A correlation in the Ising antiferromagnet in a field on a two-dimensional net with coordination 4

The infinite net has sites A, B and C in each cell (x,y). The bonds are A–A(0,1), A–C, A–C(−1,0), B–B(0,1), B–C, B–C(−1,0) and their translates, where a bare letter means cell 0. Each site has a spin + or −, and δᵢⱼ is 1 for equal spins and 0 otherwise, while uᵢ is 1 for + and 0 for −. The Boltzmann weight has a factor (3/4)^δᵢⱼ for each bond and (4/3)^uᵢ for each site. Up to a shift of the energy's zero, that is H = −ΣJσᵢσⱼ − hΣσᵢ with βJ = −0.144 and βh = 0.144. Bound ⟨δᵢⱼ⟩ on sites B and C, averaged over the lattice's symmetries, in any periodic Gibbs state.

Bounds are rounded outwards (lower ones down, upper ones up), and the gaps between them come from the printed numbers.

Averaging over lattice symmetries keeps a state Gibbs. In a Gibbs state any finite set of free sites has Boltzmann probabilities given its boundary (the Dobrushin–Lanford–Ruelle equations), but the boundary's distribution is unknown. So any quantity's average lies between its least and greatest conditional mean, and terms that average to zero by symmetry may be added to it first. The tables give these conditional means, with one boundary state for each distinct row of means, and in each ⟨X⟩ is the wanted average.

Let site 0 = A be free, with the boundary 1 = A(0,1), 2 = A(0,−1), 3 = C, 4 = C(−1,0). Take X = (δ₀₃ + δ₀₄)/2, Y = u₀ and V = (u₁ + u₂)/2. By symmetry ⟨Y⟩ = ⟨V⟩.
boundary | odds +:− | X | Y | V | X + (1/14)(Y − V) | X − (1/16)(Y − V)
++++ | 27:64 | 27/91 | 27/91 | 1 | 157/637 | 0.341
+++− | 3:4 | 1/2 | 3/7 | 1 | 0.459 | 15/28
++−− | 4:3 | 3/7 | 4/7 | 1 | 0.398 | 0.455
+−++ | 3:4 | 3/7 | 3/7 | 1/2 | 0.423 | 0.433
+−+− | 4:3 | 1/2 | 4/7 | 1/2 | 0.505 | 0.496
+−−− | 64:27 | 27/91 | 64/91 | 1/2 | 0.311 | 0.284
−−++ | 4:3 | 4/7 | 4/7 | 0 | 0.612 | 15/28
−−+− | 64:27 | 1/2 | 64/91 | 0 | 0.550 | 0.456
−−−− | 1024:243 | 0.1918 | 0.8082 | 0 | 0.250 | 0.141
X + (1/14)(Y − V) is least at ++++, so ⟨X⟩ ≥ 157/637. X − (1/16)(Y − V) is greatest at +++− and −−++, so ⟨X⟩ ≤ 15/28.

Let site 0 = C be free, with the boundary 1 = A, 2 = A(1,0), 3 = B, 4 = B(1,0). Take X = (δ₀₁ + δ₀₂ + δ₀₃ + δ₀₄)/4.
boundary | odds +:− | X
++++ | 27:64 | 27/91
+++− | 3:4 | 13/28
++−− | 4:3 | 1/2
+−−− | 64:27 | 145/364
−−−− | 1024:243 | 243/1267
X is least at −−−−, so ⟨X⟩ ≥ 243/1267. X is greatest at ++−−, so ⟨X⟩ ≤ 1/2.

Let sites 0 = C(−1,0) and 1 = A be free, with the boundary 2 = A(−1,0), 3 = B(−1,0), 4 = B, 5 = A(0,1), 6 = A(0,−1), 7 = C. Take X = δ₀₁, Y = (δ₀₂ + δ₀₃ + δ₀₄ + δ₁₇ + δ₄₇)/5 and V = δ₄₇. By symmetry ⟨X⟩ = ⟨Y⟩ and ⟨X⟩ = ⟨V⟩.
boundary | odds ++:+−:−+:−− | X | Y | V | X + (5/11)(X − Y) − (1/11)(X − V) | X − (3/8)(X − Y) + (1/13)(X − V)
++++++ | 81:192:192:256 | 337/721 | 259/515 | 1 | 0.500 | 0.440
+++++− | 27:36:64:48 | 3/7 | 39/125 | 0 | 0.443 | 0.418
++++−+ | 27:36:64:48 | 3/7 | 13/25 | 1 | 0.439 | 0.419
++++−− | 108:81:256:108 | 216/553 | 108/395 | 0 | 0.408 | 0.377
+++−−+ | 108:81:256:108 | 216/553 | 212/395 | 1 | 2309/6083 | 0.399
+++−−− | 1728:729:4096:972 | 108/301 | 0.241 | 0 | 0.380 | 0.342
++−+++ | 27:64:36:48 | 3/7 | 47/125 | 0 | 0.414 | 0.442
++−++− | 3:4:4:3 | 3/7 | 3/5 | 1 | 0.403 | 0.449
++−+−+ | 3:4:4:3 | 3/7 | 2/5 | 0 | 0.403 | 0.451
++−+−− | 48:36:64:27 | 3/7 | 71/125 | 1 | 0.417 | 0.437
++−−−+ | 48:36:64:27 | 3/7 | 53/125 | 0 | 0.392 | 0.460
++−−−− | 768:324:1024:243 | 3/7 | 0.5407 | 1 | 0.430 | 0.427
+−++++ | 27:64:36:48 | 3/7 | 72/125 | 1 | 0.414 | 0.440
+−++−− | 48:36:64:27 | 3/7 | 46/125 | 0 | 0.417 | 0.439
+−+−−+ | 48:36:64:27 | 3/7 | 78/125 | 1 | 0.392 | 0.458
+−+−−− | 768:324:1024:243 | 3/7 | 0.3407 | 0 | 0.430 | 0.429
+−−+++ | 108:256:81:108 | 216/553 | 133/395 | 0 | 2309/6083 | 0.400
+−−+−− | 256:192:192:81 | 337/721 | 284/515 | 1 | 0.478 | 0.458
+−−−−+ | 256:192:192:81 | 337/721 | 2/5 | 0 | 0.456 | 0.4781
+−−−−− | 4096:1728:3072:729 | 193/385 | 0.530 | 1 | 0.534 | 0.474
−−++−− | 256:192:192:81 | 337/721 | 181/515 | 0 | 0.478 | 0.460
−−+−−+ | 256:192:192:81 | 337/721 | 3/5 | 1 | 0.456 | 0.476
−−+−−− | 4096:1728:3072:729 | 193/385 | 0.330 | 0 | 0.534 | 0.476
−−−+++ | 1728:4096:729:972 | 108/301 | 0.201 | 0 | 0.398 | 0.327
−−−++− | 768:1024:324:243 | 3/7 | 0.452 | 1 | 0.470 | 0.393
−−−+−+ | 768:1024:324:243 | 3/7 | 0.237 | 0 | 0.477 | 0.390
−−−+−− | 4096:3072:1728:729 | 193/385 | 0.432 | 1 | 0.578 | 0.437
−−−−−+ | 4096:3072:1728:729 | 193/385 | 0.274 | 0 | 0.559 | 0.455
−−−−−− | 65536:27648:27648:6561 | 0.566 | 0.415 | 1 | 0.674 | 0.476
X + (5/11)(X − Y) − (1/11)(X − V) is least at +++−−+ and +−−+++, so ⟨X⟩ ≥ 2309/6083. X − (3/8)(X − Y) + (1/13)(X − V) is greatest at +−−−−+, so ⟨X⟩ ≤ 0.4781.

Using every such identity gives a linear program for the boundary states' probabilities. Each row below adds one set of free sites, which replaces any that it contains. Gaps are relative to |⟨δᵢⱼ⟩ − 1/2|, the distance from random states, which is 0.0684 at the last row's midpoint.
region added | unknowns | ⟨δᵢⱼ⟩ ≥ | ⟨δᵢⱼ⟩ ≤ | gap | time
each single site | 16 | 0.247 | 0.495 | 363% | 0.01 s
C(−1,0), A | 48 | 0.394 | 0.457 | 92% | 0.01 s
A, A(0,1) | 72 | 0.400 | 0.457 | 83% | 0.02 s
C(−1,0), A, B | 72 | 0.405 | 0.451 | 67% | 0.02 s
C(−1,0), A, C | 132 | 0.408 | 0.449 | 60% | 0.04 s
C(−1,0), A, B, C | 82 | 0.408 | 0.449 | 60% | 0.02 s
C(−1,0), A, B, A(0,1), B(0,1) | 346 | 0.424 | 0.438 | 20% | 0.3 s
C(−1,0), A, B, C(−1,1), A(0,1), B(0,1) | 346 | 0.424 | 0.438 | 20% | 0.4 s
C(−1,0), A, B, C, C(−1,1), A(0,1), B(0,1) | 1,056 | 0.4257 | 0.4350 | 14% | 13 s
C(0,−1), A(1,−1), B(1,−1), A, B, C, A(1,0), B(1,0) | 2,144 | 0.4285 | 0.4348 | 9.2% | 130 s

In row 6, the range is [0.385, 0.494] from one region and its own symmetries alone, [0.389, 0.462] with identities between single sites and [0.408, 0.449] with those between pairs. The largest shifts, in total variation, that each neighbour alone can cause in a site's distribution sum to as much as 4×1/7 ≈ 0.571, so Dobrushin's criterion proves the Gibbs state unique. With the weight (3/4)^(δᵢⱼ) changed to w^(δᵢⱼ), row 6 gives [0.074, 0.377] at w = 2/5, [0.283, 0.416] at w = 3/5, [0.452, 0.468] at w = 5/6 and [0.482, 0.486] at w = 10/11.